Testing seven moments of four fermion modes

The c are fermion operators, and n = c†c. Does any state have these means?
  (a) ⟨n₁⟩ = 0.2, ⟨n₂⟩ = 0.68, ⟨n₄⟩ = 0.32, ⟨n₁n₂⟩ = 0.04, ⟨n₁n₃⟩ = 0, ⟨n₂n₄⟩ = 0, ⟨c†₁c†₂c₄c₃⟩ = −0.08
  (b) ⟨n₁⟩ = 0.5, ⟨n₂⟩ = 0.2, ⟨n₄⟩ = 0.9, ⟨n₁n₂⟩ = 0.1, ⟨n₁n₃⟩ = 0, ⟨n₂n₄⟩ = 0.1, ⟨c†₁c†₂c₄c₃⟩ = 0.2
  (c) ⟨n₁⟩ = 0.45, ⟨n₂⟩ = 0.7, ⟨n₄⟩ = 0.55, ⟨n₁n₂⟩ = 0.2, ⟨n₁n₃⟩ = 0.2, ⟨n₂n₄⟩ = 0.45, ⟨c†₁c†₂c₄c₃⟩ = 0.1
  (d) ⟨n₁⟩ = 0.52, ⟨n₂⟩ = 0.42, ⟨n₄⟩ = 0.58, ⟨n₁n₂⟩ = 0.02, ⟨n₁n₃⟩ = 0.32, ⟨n₂n₄⟩ = 0.32, ⟨c†₁c†₂c₄c₃⟩ = 0.04

(a) For A = x₁·c†₁c₂ + x₂·c†₂c₄ + x₃·c†₃c₁ with real x, every state has ⟨A†A⟩ = xᵀMx ≥ 0 (the G condition). Here Mᵢⱼ is the real part of ⟨Oᵢ†Oⱼ⟩, for the operators O in A. The given means are real, so the adjoint of each operator has the same mean:
  M₁₁ = ⟨n₂⟩ − ⟨n₁n₂⟩; M₁₂ = 0; M₁₃ = 0
  M₂₂ = ⟨n₄⟩ − ⟨n₂n₄⟩; M₂₃ = ⟨c†₁c†₂c₄c₃⟩
  M₃₃ = ⟨n₁⟩ − ⟨n₁n₃⟩
With the given numbers, M = [[0.64, 0, 0], [0, 0.32, −0.08], [0, −0.08, 0.2]]. No principal 2 × 2 minor is negative. Completing squares,
  25xᵀMx = 16x₁² + (1/2)(4x₂ − x₃)² + (9/2)x₃².

No square has a negative coefficient, which proves nothing by itself. But the means are those of |1100⟩ − 2|1001⟩ + 4|0110⟩ − 2|0011⟩ (created in the order of the modes), of squared norm 25.

(b) With the given numbers, M = [[0.1, 0, 0], [0, 0.8, 0.2], [0, 0.2, 0.5]]. Completing squares,
  10xᵀMx = x₁² + (1/2)(4x₂ + x₃)² + (9/2)x₃².

The means pass, and are those of |1100⟩ + 2|1001⟩ + |0101⟩ + 2|0011⟩, of squared norm 10.

(c) With the given numbers, M = [[0.5, 0, 0], [0, 0.1, 0.1], [0, 0.1, 0.25]]. Completing squares,
  20xᵀMx = 10x₁² + 2(x₂ + x₃)² + 3x₃².

The means pass, and are those of −2|1100⟩ + 2|1010⟩ + |1001⟩ + |0110⟩ + 3|0101⟩ − |0011⟩, of squared norm 20.

(d) With the given numbers, M = [[0.4, 0, 0], [0, 0.26, 0.04], [0, 0.04, 0.2]]. Completing squares,
  50xᵀMx = 20x₁² + (2/5)(x₂ + 5x₃)² + (63/5)x₂².

The means pass, and are those of −|1100⟩ + 4|1010⟩ + 3|1001⟩ − 2|0110⟩ + 4|0101⟩ − 2|0011⟩, of squared norm 50.